Pairing of 16 active electrons in levels of a periodic 4×6 tight-binding lattice: quasi-spin bounds

Above two frozen levels, the model keeps four levels at ε = 0, 1, 2, 3 (in model units), with room for Ω = 2, 6, 2, 6 time-reversed pairs. All 16 electrons are paired (seniority 0). With p_j pairs in level j, and S₊ = Σ S_j₊ creating a pair in any state,
H = 2 p₂ + 4 p₃ + 6 p₄ − G S₊S₋, G = 0.3.
Bound the lowest energy E in this sector.

Bounds are rounded outwards (lower ones down, upper ones up), and the terms that go into them to the safe side. Gaps come from the printed numbers, unless stated otherwise.

The levels are quasi-spins 1, 3, 1, 3, with S_j₊S_j₋ = p_j(Ω_j − p_j + 1). The Fermi sea p = (2, 6, 0, 0) gives E ≤ 12 − 0.3·(2·1 + 6·1) = 9.6. The total quasi-spin is ≤ 8, so its Casimir gives S₊S₋ ≤ 8·9 = 72 and E ≥ 12 − 0.3·72 = −9.6. The state φ that attains 72 fills each level to 1/2, and has energy (1/2)·56 − 21.6 ≤ 6.40.

Schur complement. The state φ draws 8 of 16 places without replacement, so its energy variance is (8·8/15)·[272/16 − (56/16)²] ≤ 20.267. Orthogonal to φ the quasi-spin is ≤ 7, so S₊S₋ ≤ 7·8 and H ≥ 12 − 0.3·56 = −4.8. The lower root of (6.4 − E)(−4.8 − E) = 20.267 gives E ≥ −6.39.

Pair vibrations (RPA). Close the lowest two levels, with eight pairs and energy 12. Let b = S_j₋/√Ω_j above and S_j₊/√Ω_j below. Then b†b is at most the number of excitations and [b, b†] ≤ 1, so Bogoliubov's sum of squares for true bosons, if stable, still bounds H from below. Give the bosons the coupling 0.097, and bound the other 0.203 of G by the Casimir. The modes solve
2/z + 6/(z − 2) + 2/(4 − z) + 6/(6 − z) = 1/0.097.
At z = 3.152 the left side is at most 0.6346 + 5.2084 + 2.3585 + 2.1068 < 1/0.097, so this chemical potential is stable, and the roots below that are ≤ 0.167 and 3.152. Their shifts from the closed levels give the zero-point energy, so E ≥ 12 − (0.167 − 0) − (3.152 − 2) − 0.203·72 ≥ −3.94.

Barta. No off-diagonal element of H is positive, so E is at least the least local energy Hψ/ψ of any ψ > 0. With the amplitude Π x_j^p_j on each placement of the 8 pairs, Hψ/ψ = Σ 2ε_j p_j − G[8 + (Σ p_j/x_j)(Σ (Ω_j − p_j) x_j)]. For x = 1, 0.9, 0.52, 0.41, the five lowest of the 55 fillings p and the highest are
(2, 4, 2, 0): 16 − 0.3·(8 + 10.291·4.26) ≥ 0.44
(2, 0, 2, 4): 32 − 0.3·(8 + 15.603·6.22) ≥ 0.48
(2, 6, 0, 0): 12 − 0.3·(8 + (26/3)·3.5) ≥ 0.50
(2, 5, 1, 0): 14 − 0.3·(8 + 9.479·3.88) ≥ 0.56
(0, 0, 2, 6): 44 − 0.3·(8 + 18.481·7.4) ≥ 0.57
(0, 5, 0, 3): 28 − 0.3·(8 + 12.873·5.17) ≥ 5.63
So E ≥ 0.44.

Two-level pieces. Write H as a sum of three pieces, each with one step of the spectrum and a share of G, so that E is at least the sum of their minima. With q pairs above level k, a piece is tridiagonal in q, for two quasi-spins that Perron–Frobenius makes maximal.
k | piece | quasi-spins | q | lowest ≥
1 | 2 q − 0.024 S₊S₋ | 1, 7 | 6 to 8 | 10.623
2 | 2 q − 0.144 S₊S₋ | 4, 4 | 0 to 8 | −4.230
3 | 2 q − 0.132 S₊S₋ | 5, 3 | 0 to 6 | −5.361
Piece 1 has diagonal (10.656, 12.608, 14.656) and off-diagonal −0.024·(√112, √112). Shifted by −10.623, its pivots are 0.0330, 0.0301, 1.9 > 0.
Piece 3 has diagonal (−3.168, −2.488, −1.28, 0.456, 2.72, 5.512, 8.832) and off-diagonal −0.132·(12, √280, √360, √360, √280, 12). Shifted by 5.361, its pivots are 2.19, 1.73, 1.26, 0.835, 0.570, 2.32, 13 > 0.
Summing all three, E ≥ 1.03.

The projected BCS state (S₁₊ + 0.68 S₂₊ + 0.43 S₃₊ + 0.28 S₄₊)⁸|0⟩/8! has a squared norm of about 0.689, the t⁸ coefficient of (1 + t)² (1 + 0.4624 t)⁶ (1 + 0.1849 t)² (1 + 0.0784 t)⁶. It has ⟨p⟩ ≈ 1.65, 4.06, 0.873, 1.42 and, from unrounded values, Σ 2ε_j⟨p_j⟩ ≤ 20.1081 and ⟨S₊S₋⟩ ≥ 59.2932, so E ≤ 20.1081 − 0.3·59.2932 ≤ 2.321. Barta's least and greatest local energies Hψ/ψ for a converged ψ > 0 (55 components, 10 ms) give 2.308 ≤ E ≤ 2.309, with ⟨p⟩ ≈ 1.65, 4.07, 0.870, 1.41. That upper bound is a gain of 7.291 on the sea, of which this projected state misses 0.16%.

The column G = 0.3 gives the gap from each lower bound above to 2.309, as a share of that gain. The other two use their own gains, and retuned, unrounded bounds.
method | G = 0.075 | G = 0.3 | G = 1.2 | time
Casimir | 3068% | 163% | 24% | <1 ms
Schur | 3108% | 119% | 3.4% | <1 ms
bosons | 17% | 86% | 15% | 60 ms
Barta | 365% | 26% | 1.1% | 30 ms
two-level pieces | 176% | 18% | 0.76% | 30 ms